Magnetization curves of an Ising model on the close-packed bilayer, with J₁, J₁′, J₂ and J₃

The infinite close-packed bilayer consists of the integer points (x, y, z) with z = 0 or 1 and x − y ≡ z mod 3, with metric R² = x² + xy + y² + 2z². Each site has a spin σ = ±1, and H = Σ J σᵢσⱼ, counting each pair once, with couplings labelled by symmetry class.

class | R² | example | pairs per site
1 | 3 | (0,0,0) to (1,1,0), Δz = 0 | 3
1′ | 3 | (0,0,0) to (1,0,1), Δz = ±1 | 3/2
2 | 6 | (0,0,0) to (0,2,1) | 3/2
3 | 9 | (0,0,0) to (3,0,0), Δz = 0 | 3

Bound the least energy per site E₀ at each magnetization M from 0 to 1, for (J₁, J₁′, J₂, J₃) = (10, 7, −8, 6), (5, 3, 4, 3), (3, 2, 2, −2), (3, −1, 1, −1) and (20, 22, 10, 1).

With spatial averages M = ⟨σ⟩ and C = ⟨σᵢσⱼ⟩, the energy per site is E = 3J₁C₁ + (3/2)J₁′C₁′ + (3/2)J₂C₂ + 3J₃C₃. An inequality that holds in every state of a small cluster can be averaged over all the cluster's symmetry images. That makes it a linear constraint on these moments in any configuration, periodic or not. Below, a, b, c, … are the values on a cluster's sites, in order, and brackets give the classes of their pairs. Coexisting domains of two structures attain the chord between their points (M, E). Kanamori's method proves a chord to be E₀ by writing E minus the chord as a sum of nonnegative terms.

For (10, 7, −8, 6), E = 30C₁ + (21/2)C₁′ − 12C₂ + 18C₃. A search of periodic cells suggests these structures, with moments (M, C₁, C₁′, C₂, C₃):
I: σ = −1 only where x + y ≡ 0 mod 2 (4-site cell); (0, −1/3, −1/3, 1, −1/3); E = −63/2
II: σ = −1 only at (0,0,0), (0,2,1), with periods (2,2,0), (−2,4,0) (8-site cell); (1/2, 0, 0, 1, 0); E = −12
III: σ = +1 everywhere; (1, 1, 1, 1, 1); E = 93/2

On the right triangle a (0,0,0), b (3,0,0), c (1,0,1) [ac in class 1′; bc in 2; ab in 3], ⟨(a−b+c)²⟩ = 3 + 2C₁′ − 2C₂ − 2C₃ ≥ 1, as the sum is odd, so L₁ = 1 + C₁′ − C₂ − C₃ ≥ 0.
On the right triangle a (0,0,0), b (1,1,0), c (0,2,1) [ab in 1; bc in 1′; ac in 2], (a+b−c)² ≥ 1 gives L₂ = 1 + C₁ − C₁′ − C₂ ≥ 0.
On the centred triangle a (0,0,0), b (3,0,0), c (1,1,0), d (0,3,0) [ac, bc, cd in 1; ab, ad, bd in 3], ⟨(a+b+c+d−1)²⟩ = 5 − 8M + 6C₁ + 6C₃ ≥ 1, so L₃ = 2 − 4M + 3C₁ + 3C₃ ≥ 0.
Chord I–II is exact, as E − (39M − 63/2) = (45/4)L₁ + (3/4)L₂ + (39/4)L₃ ≥ 0.
On (0,0,0), (3,0,0) [in class 3], L₄ = ⟨(1−a)(1−b)⟩ = 1 − 2M + C₃ ≥ 0.
On (0,0,0), (1,1,0) [in class 1], L₅ = ⟨(1−a)(1−b)⟩ = 1 − 2M + C₁ ≥ 0.
Chord II–III is exact, as E − (117M − 141/2) = (21/2)L₁ + (57/2)L₄ + 30L₅ + (3/2)(1 − C₂) ≥ 0.

So in a field, with energy E − hM, M = 0 for 0 < h < 39, M = 1/2 for 39 < h < 117 and M = 1 for h > 117. A linear program at fixed M also bounds E₀, starting from the range that the one-site moment leaves each term alone (Fréchet's inequalities). The table gives its bound at the M of I and II as larger clusters are admitted, and the worst gap there, relative to the 63/2 by which I beats a random arrangement with the same M, which has E = 0.

M | 0 | 1/2 | gap
each term alone (Fréchet) | −141/2 | −12 | 124%
plus L on ≤ 3 sites | −141/2 | −12 | 124%
plus L on ≤ 4 sites | −63/2 | −12 | 0

For (5, 3, 4, 3), E = 15C₁ + (9/2)C₁′ + 6C₂ + 9C₃. The candidates are:
IV: σ = −1 only where x + y + z ≡ 0 mod 2 (4-site cell); (0, −1/3, 1/3, −1, −1/3); E = −25/2
V: σ = −1 only where 4x − y ≡ 0, 1, 7, 12 mod 18 (12-site cell); (1/3, −1/9, 1/9, −1/3, −1/9); E = −25/6
VI: σ = −1 only at (0,0,0), (1,3,1), with periods (2,2,0), (−2,4,0) (8-site cell); (1/2, 0, 1/3, 0, 0); E = 3/2
VII: σ = −1 only where 4x − y ≡ 0, 7 mod 18 (12-site cell); (2/3, 1/3, 1/3, 1/3, 1/3); E = 23/2
III: M = 1, E = 69/2

On (0,0,0), (0,2,1) [in class 2], L₆ = ⟨(1−a)(1−b)⟩ = 1 − 2M + C₂ ≥ 0.
On the square a (0,0,0), b (1,1,0), c (−1,1,1), d (0,2,1) [ab, cd in 1; ac, bd in 1′; ad, bc in 2], ⟨(a+b+c+d−1)²⟩ = 5 − 8M + 4C₁ + 4C₁′ + 4C₂ ≥ 1, so L₇ = 1 − 2M + C₁ + C₁′ + C₂ ≥ 0.
On the rhombus a (2,−1,0), b (0,0,0), c (3,0,0), d (1,1,0) [ab, ac, ad, bd, cd in 1; bc in 3], ⟨(a+b+c+d−1)²⟩ = 5 − 8M + 10C₁ + 2C₃ ≥ 1, so L₈ = 2 − 4M + 5C₁ + C₃ ≥ 0.
Chord IV–V is exact, as E − (25M − 25/2) = (23/8)L₃ + (3/2)L₆ + (9/2)L₇ + (3/8)L₈ ≥ 0.
On the regular octahedron a (0,0,0), b (1,1,0), c (−1,2,0), d (1,0,1), e (−1,1,1), f (0,2,1) [ab, ac, bc, de, df, ef in 1; ad, ae, bd, bf, ce, cf in 1′; af, be, cd in 2], ⟨(a+b+c+d+e+f−3)²⟩ = 15 − 36M + 12C₁ + 12C₁′ + 6C₂ ≥ 1, so L₉ = 7 − 18M + 6C₁ + 6C₁′ + 3C₂ ≥ 0.
Chord V–VI is exact, as E − (34M − 31/2) = (23/8)L₃ + (15/4)L₆ + (3/8)L₈ + (3/4)L₉ ≥ 0.
Chord VI–VII is exact, as E − (60M − 57/2) = 9L₄ + (21/2)L₅ + (15/4)L₆ + (3/4)L₉ ≥ 0.
On (0,0,0), (1,0,1) [in class 1′], L₁₀ = ⟨(1−a)(1−b)⟩ = 1 − 2M + C₁′ ≥ 0.
Chord VII–III is exact, as E − (69M − 69/2) = 9L₄ + 15L₅ + 6L₆ + (9/2)L₁₀ ≥ 0.
So M = 0 for 0 < h < 25, M = 1/3 for 25 < h < 34, M = 1/2 for 34 < h < 60, M = 2/3 for 60 < h < 69 and M = 1 for h > 69. At M = 0 the linear program's bound, with Fréchet's inequalities always kept, drops from −25/2 to −171/10 without L₃, −31/2 without L₇ and −27/2 without L₈. No other single L matters there.

For (3, 2, 2, −2), E = 9C₁ + 3C₁′ + 3C₂ − 6C₃. The candidates are:
VIII: σ = −1 only where 3x + z ≡ 0, 4, 7 mod 9 (6-site cell); (0, −1/3, −1/9, −1/9, 1); E = −29/3
IX: σ = −1 only where x + y ≡ 0 mod 3 (6-site cell); (1/3, −1/3, 1/9, 1/9, 1); E = −25/3
X: σ = −1 only where 3x + z ≡ 0 mod 9 (6-site cell); (2/3, 1/3, 1/3, 1/3, 1); E = −1
III: M = 1, E = 9

On the sites of L₁, (b+c−a)² ≥ 1 gives L₁₁ = 1 − C₁′ + C₂ − C₃ ≥ 0.
On (0,0,0), (1,1,0), (−1,2,0) [all pairs in class 1], (a+b+c)² ≥ 1 gives L₁₂ = 1 + 3C₁ ≥ 0.
On the sites of L₉, ⟨(a+b+c+d+e+f−1)²⟩ = 7 − 12M + 12C₁ + 12C₁′ + 6C₂ ≥ 1, so L₁₃ = 1 − 2M + 2C₁ + 2C₁′ + C₂ ≥ 0.
Chord VIII–IX is exact, as E − (4M − 29/3) = L₁₁ + (5/3)L₁₂ + 2L₁₃ + 5(1 − C₃) ≥ 0.
Chord IX–X is exact, as E − (22M − 47/3) = 5L₅ + (2/3)L₉ + L₁₁ + 5(1 − C₃) ≥ 0.
Chord X–III is exact, as E − (30M − 21) = 3L₁ + 9L₅ + 6L₆ + 3(1 − C₃) ≥ 0.
So M = 0 for 0 < h < 4, M = 1/3 for 4 < h < 22, M = 2/3 for 22 < h < 30 and M = 1 for h > 30. At M = 0 the linear program's bound drops from −29/3 to −11 without L₁₁, −11 without L₁₂ and −11 without L₁₃. No other single L matters there.

For (3, −1, 1, −1), E = 9C₁ − (3/2)C₁′ + (3/2)C₂ − 3C₃. The candidates are:
XI: σ = +1 only where y ≡ 0 mod 3 (6-site cell); (−1/3, −1/3, 1/9, 1/9, 1); E = −6
IX: M = 1/3, E = −6
III: M = 1, E = 6

Chord XI–IX is exact, as E + 6 = (3/2)L₁₁ + 3L₁₂ + (3/2)(1 − C₃) ≥ 0.
Chord IX–III is exact, as E − (18M − 12) = 9L₅ + (3/2)L₁₁ + (3/2)(1 − C₃) ≥ 0.
So M = 1/3 for 0 < h < 18 and M = 1 for h > 18. At M = 1/3 the linear program's bound drops from −6 to −8 without L₁₁. No other single L matters there.

For (20, 22, 10, 1), E = 60C₁ + 33C₁′ + 15C₂ + 3C₃. The candidates are:
IV: M = 0, E = −25
XII: σ = −1 only where x + y + 2z ≡ 0, 2 mod 5 (10-site cell); (1/5, −1/3, −1/15, 1/5, 7/15); E = −89/5
IX: M = 1/3, E = −35/3
XIII: σ = −1 only at (0,0,0), (2,2,0), (4,4,0), (1,0,1), (4,0,1), (1,3,1), (4,3,1), with periods (6,0,0), (0,6,0) (24-site cell); (5/12, −1/6, 1/6, 1/6, 1/2); E = −1/2
VI: M = 1/2, E = 11
VII: M = 2/3, E = 37
III: M = 1, E = 111

On a cluster of 13 sites, optimized weights (not listed), checked on all 2¹³ states, give L₁₄ = 82 − 108M + 207C₁ + 81C₁′ + 27C₂ + 27C₃ ≥ 0.
Chord IV–XII is not proved: E − (36M − 229/9) = (13/3)L₁₂ + 12L₁₃ + (1/9)L₁₄ ≥ 0 falls 4/9 short.
On the regular tetrahedron a (2,−1,0), b (0,0,0), c (1,1,0), d (1,0,1) [ab, ac, bc in 1; ad, bd, cd in 1′], ⟨(a+b+c+d−1)²⟩ = 5 − 8M + 6C₁ + 6C₁′ ≥ 1, so L₁₅ = 2 − 4M + 3C₁ + 3C₁′ ≥ 0.
Chord XII–IX is exact, as E − (46M − 27) = 3L₈ + 4L₁₂ + 15L₁₃ + L₁₅ ≥ 0.
On a (2,−1,0), b (0,0,0), c (3,0,0), d (1,1,0), e (2,2,0), f (0,3,0), g (1,0,1), k (2,1,1), l (0,2,1), add these lines, whose means follow the arrows:
  −3(b + f + g + k + l) − 4(a + c) − 5e − 6d → −34M
  2(ab + ac + ad + bd + cd + ce + de + ef) + df + gk + gl + kl → 20C₁
  ag + bg + dg + dk + dl + ek + fl → 7C₁′
  el + fk → 2C₂
  ae + bc + cf − bf → 2C₃
Over 2⁹ states the least sum is −15, so L₁₆ = 15 − 34M + 20C₁ + 7C₁′ + 2C₂ + 2C₃ ≥ 0.
Chord IX–XIII is exact, as E − (134M − 169/3) = 9L₅ + L₈ + (13/3)L₉ + L₁₆ ≥ 0.
On a (2,−1,0), b (0,0,0), c (3,0,0), d (1,1,0), e (−1,2,0), f (2,2,0), g (0,3,0), k (2,−2,1), l (0,−1,1), m (3,−1,1), o (1,0,1), p (−1,1,1), r (2,1,1), s (0,2,1), add:
  −3(f + g + k + l) − 7(c + e + m + p) − 9(a + b + r + s) − 12(d + o) → −100M
  3(ac + ad + bd + be + cd + de + mo + mr + op + or + os + ps) + 2(ab + cf + df + dg + eg + km + ko + lo + lp + rs) + fg + kl → 58C₁
  2(am + ao + bo + bp + cr + do + dr + ds + es) + ak + bl + cm + ep + fr + gs → 24C₁′
  2(ar + bs) + co + dm + dp + eo → 8C₂
  ae + af + bc + bg + kr + ls + ms + pr → 8C₃
Over 2¹⁴ states the least sum is −42, so L₁₇ = 21 − 50M + 29C₁ + 12C₁′ + 4C₂ + 4C₃ ≥ 0.
Chord XIII–VI is exact, as E − (138M − 58) = (57/4)L₅ + 4L₉ + (3/4)L₁₇ ≥ 0.
On a (0,0,0), b (1,1,0), c (−1,2,0), d (0,3,0), e (1,0,1), f (−1,1,1), g (2,1,1), k (0,2,1), add:
  −2(d + g) − 4(a + b + c + e + f + k) → −28M
  ab + ac + bc + bd + cd + ef + eg + ek + fk + gk → 10C₁
  ae + af + be + bk + cf + ck → 6C₁′
  ak + bf + ce − dg → 2C₂
  ad + fg → 2C₃
Over 2⁸ states the least sum is −12, so L₁₈ = 6 − 14M + 5C₁ + 3C₁′ + C₂ + C₃ ≥ 0.
Chord VI–VII is exact, as E − (156M − 67) = 21L₅ + 4L₉ + 3L₁₈ ≥ 0.
Chord VII–III is exact, as E − (222M − 111) = 3L₄ + 60L₅ + 15L₆ + 33L₁₀ ≥ 0.
So M = 1/3 for 46 < h < 134, M = 5/12 for 134 < h < 138, M = 1/2 for 138 < h < 156, M = 2/3 for 156 < h < 222 and M = 1 for h > 222. This leaves out the structures next to an unproved chord. At M = 0 the linear program's bound drops from −229/9 to −3799/135 without L₁₂, −301/9 without L₁₃ and −27 without L₁₄. No other single L matters there.

The searches whose results were kept took 2 s.